Metropolis dynamics of an Ising chain with second-neighbour coupling

Each site of an infinite chain has a spin + or −. A configuration's weight has a factor 1/2 for each pair of equal neighbours, 2 for each equal pair at distance 2 and 4 for each + spin. Each site flips at the rate min(1, new weight/old weight). Bound the generator's gap Δ in equilibrium.

All bounds are rounded outwards (lower ones down, upper ones up). The percentage width comes from the printed bounds, as does the percentage after “at least”, which is rounded down.

Minus the generator is H = Σhᵢ, where hᵢ flips site i (the dot), and is a projector times the sum g of its two rates:
context | + → − | − → + | g
++·++ ++·−− +−·+− −+·−+ −−·++ −−·−− | 1/4 | 1 | 5/4
++·+− −+·++ −+·−− −−·+− | 1 | 1 | 2
++·−+ +−·++ +−·−− −−·−+ | 1/16 | 1 | 17/16
+−·−+ | 1/64 | 1 | 65/64
−+·+− | 1 | 1/4 | 5/4

Path coupling gives Δ ≥ κ if a one-site difference between two copies always heals faster, by κ, than it spreads. It spreads to a neighbour at the difference of that neighbour's two flip rates. The worst contexts, one for each net rate:
context | healing rate | spreading rates at offsets −2,−1,1,2 | net
−++−·−+−− | 65/64 | 3/4, 0, 3/4, 3/16 | −43/64
+−+−·−+−− | 65/64 | 3/64, 3/4, 3/4, 3/16 | −23/32
−−+−·−+−− | 65/64 | 3/16, 3/4, 3/4, 3/16 | −55/64
++++·++−− | 5/4 | 3/4, 3/16, 3/4, 3/4 | −19/16
−−++·++−− | 5/4 | 3/4, 3/4, 3/4, 3/4 | −7/4
So it fails.

On 2 free sites (in parentheses) between fixed ones, the slowest blocks of H are
++(++,+−,−+,−−)++ (and 1 more with this spectrum): [[8,−4,−4,0], [−16,17,0,−1], [−16,0,17,−1], [0,−16,−16,32]]/16, characteristic polynomial x(16x − 17)(32x² − 114x + 97), eigenvalues 0, 17/16, (57 − √145)/32, (57 + √145)/32
++(++,+−,−+,−−)−+ (and 1 more with this spectrum): [[68,−4,−64,0], [−64,80,0,−16], [−64,0,65,−1], [0,−64,−64,128]]/64, characteristic polynomial x(4096x³ − 21824x² + 36884x − 19285), eigenvalues 0, 1.02, 1.97, 2.34
+−(++,+−,−+,−−)+− (and 1 more with this spectrum): [[68,−64,−4,0], [−16,17,0,−1], [−64,0,128,−64], [0,−64,−64,128]]/64, characteristic polynomial x(1024x³ − 5456x² + 8465x − 4018), eigenvalues 0, 0.978, 1.33, 3.02
−+(++,+−,−+,−−)−− (and 1 more with this spectrum): [[20,−4,−16,0], [−16,32,0,−16], [−4,0,5,−1], [0,−16,−16,32]]/16, characteristic polynomial x(64x³ − 356x² + 581x − 286), eigenvalues 0, 0.956, 1.51, 3.10

On 3 free sites, the slowest blocks of H are
−+(+++,++−,+−+,+−−,−++,−+−,−−+,−−−)+−: [[144,−64,−16,0,−64,0,0,0], [−64,132,0,−4,0,−64,0,0], [−64,0,96,−16,0,0,−16,0], [0,−64,−64,192,0,0,0,−64], [−64,0,0,0,132,−64,−4,0], [0,−16,0,0,−16,33,0,−1], [0,0,−64,0,−64,0,192,−64], [0,0,0,−64,0,−64,−64,192]]/64, eigenvalues 0, 0.793, 1.33, 1.99, 2, …
−−(+++,++−,+−+,+−−,−++,−+−,−−+,−−−)−−: [[24,−4,−16,0,−4,0,0,0], [−16,48,0,−16,0,−16,0,0], [−4,0,6,−1,0,0,−1,0], [0,−16,−16,36,0,0,0,−4], [−16,0,0,0,48,−16,−16,0], [0,−16,0,0,−16,36,0,−4], [0,0,−16,0,−16,0,36,−4], [0,0,0,−16,0,−16,−16,48]]/16, characteristic polynomial x(4x² − 21x + 23)(256x⁵ − 3168x⁴ + 14512x³ − 30534x² + 29071x − 9696), eigenvalues 0, 0.714, (21 − √73)/8, 1.62, 2.24, …

A short certificate, checked exactly, is M = 0.5{h₁,h₂} + 0.5{h₂,h₃} + {h₁,h₃} + ΣᵢΣ_P aᵢ(P) g(P) Pᵢ ≥ 0, where h = Σg(P) P, with one projector P for each context:
context | g | a₁, a₂, a₃ | g − Σa
++·++ | 5/4 | 0.4, 0.25, 0.4 | 0.2
++·+− | 2 | 0.73, 0.25, 0.82 | 0.2
++·−+ | 17/16 | 0.25, 0.55, 0.06 | 0.2025
++·−− | 5/4 | −0.2, 0.8, 0.45 | 0.2
+−·++ | 17/16 | 0.05, 0.6, 0.21 | 0.2025
+−·+− | 5/4 | 0.6, 0.25, 0.2 | 0.2
+−·−+ | 65/64 | 0.65, −0.5, 0.66 | 0.205625
+−·−− | 17/16 | 0, 0, 0.86 | 0.2025
−+·++ | 2 | 0.8, 0.25, 0.75 | 0.2
−+·+− | 5/4 | 0.5, 0.02, 0.53 | 0.2
−+·−+ | 5/4 | 0.2, 0.25, 0.6 | 0.2
−+·−− | 2 | −0.6, 0.25, 2.15 | 0.2
−−·++ | 5/4 | 0.4, 0.8, −0.15 | 0.2
−−·+− | 2 | 2.1, 0.25, −0.55 | 0.2
−−·−+ | 17/16 | 0.9, 0, −0.04 | 0.2025
−−·−− | 5/4 | 0.5, 0.1, 0.45 | 0.2
The anticommutators have total weight 1 at each distance up to 2, as in H², and farther terms commute and have products ≥ 0. So the translates of M add up to at most H² − 0.2H, and Δ ≥ 0.2.

The transfer matrix on ++, +−, −+, −− is [[8,2,0,0], [0,0,16,1], [4,4,0,0], [0,0,8,2]]/2. From x⁴ − 5x³ − 12x² + 60x − 36 = 0 its top eigenvalue is 5.391, with left vector (1, 0.4435, 0.6956, 0.05050) and right (1, 1.391, 0.8871, 0.8080). Unrounded, these give P(+++) = 0.32613, P(++−) = 0.11343, P(+−+) = 0.25664, P(+−−) = 0.01461, P(−++) = 0.11343, P(−+−) = 0.15782, P(−−+) = 0.01461, P(−−−) = 0.00333.

Upper bounds. A test function Σₓe^(ikx)uₓ gives Δ ≤ f/S, its Dirichlet form over its variance, per site. Below, [w] is 1 where the string w occurs and 0 elsewhere. For u = spin at k = π, f sums probability × rate × |change|² over one direction of each move that contributes: +(−→+)− 0.01461 × 1 × 4; ++(−→+)+ 0.1073 × 1 × 4; −+(−→+)++ 0.06244 × 1 × 4; −+(−→+)+− 0.08687 × 1/4 × 4; −(−→+) 0.01794 × 1 × 4. S is the Fourier sum of the covariances at all distances, and both come from unrounded values. The best few distinct bounds from each length of string, with k the best multiple of π/2 or π/3 for each u:
u | mean | covariance at distance 0, 1, … | k | S | f | Δ ≤
spin | 0.422 | 0.822, −0.263, 0.310 | π | 2.98 | 0.896 | 0.301
[++] | 0.440 | 0.246, 0.133, 0.0488 | 0 | 0.713 | 0.795 | 1.12
[+−] | 0.271 | 0.198, −0.0736, 0.0757 | π | 0.757 | 0.253 | 0.335
[+−+] | 0.257 | 0.191, −0.0659, 0.0754 | π | 0.735 | 0.225 | 0.307
[−+−] | 0.158 | 0.133, −0.0249, 0.0620 | π | 0.474 | 0.232 | 0.490
[+−+−] | 0.149 | 0.127, −0.0223, 0.0599, −0.0223 | π | 0.4610 | 0.2343 | 0.509
Optimizing u on 3, 4, 5, 7, 9 sites (4, 8, 16, 64, 256 parameters, 0.4 s) gives Δ ≤ 0.2935, 0.2935, 0.2891, 0.2888, 0.2887 at k = π.

Lower bounds. Let εₘ be the least nonzero level of m consecutive terms with the worst fixed boundary. Terms more than 2 apart commute, so their products are ≥ 0, and ‖h‖ ≤ 2. Squaring the block and adding its translates, as Knabe did, then gives Δ ≥ (mεₘ − 2² × 2)/(m − 2), which no length below makes positive. More flexibly, a semidefinite program makes Σᵢⱼhᵢhⱼ/(m − |i − j|) − γΣhᵢ/m + Y⊗1 − 1⊗Y ≥ 0 on the block, where Y acts on the excited states of m − 1 terms, within each class of strings that they connect. Over all translates Y cancels and only distant products are missing, so H² ≥ γH and Δ ≥ γ.
m | largest matrix | εₘ ≥ | that boundary | unknowns in Y | γ | seconds
3 | 8 | 0.7136 | −−…−− | 96 | 0.254 | 0.06
4 | 16 | 0.6085 | −−…−− | 448 | 0.267 | 0.1
5 | 32 | 0.5136 | −−…−− | 1920 | 0.2848 | 2
6 | 64 | 0.4726 | −−…−− | – | not run | 0.04
7 | 128 | 0.4321 | −−…−− | – | not run | 0.1
8 | 256 | 0.4119 | −−…−− | – | not run | 0.5

What mattered at m = 5. Each version of that inequality is limited by a worst block state (uncertified), whose products at distance 0, 1, … add up to about the best γ, in units of its energy. With Y = 0 it has 15, 18, 34, 18, 15% of its energy on successive terms (averaged over degenerate states), whereas Y forces equal shares.
version | % of its energy in the leading contexts | products by distance | γ
Y = 0 | ++·+−: 25, −+·++: 25, ++·++: 8, −+·+−: 8, the rest: 34 | 1.6856, −0.6612, −0.9713, 0.0036, 0.0068 | 0.0635
no products beyond distance 2 | ++·++: 39, ++·+−: 16, −+·++: 16, −+·+−: 13, the rest: 16 | 1.480, −0.422, −0.791 | 0.267
full | ++·++: 35, ++·+−: 20, −+·++: 20, −+·+−: 8, the rest: 16 (100% in all before rounding) | 1.543, −0.452, −0.817, 0.002, 0.009 | 0.2848

So 0.2848 ≤ Δ ≤ 0.2887, a width of 1.4% of the upper bound. The level ε₈ exceeds Δ by at least 42%.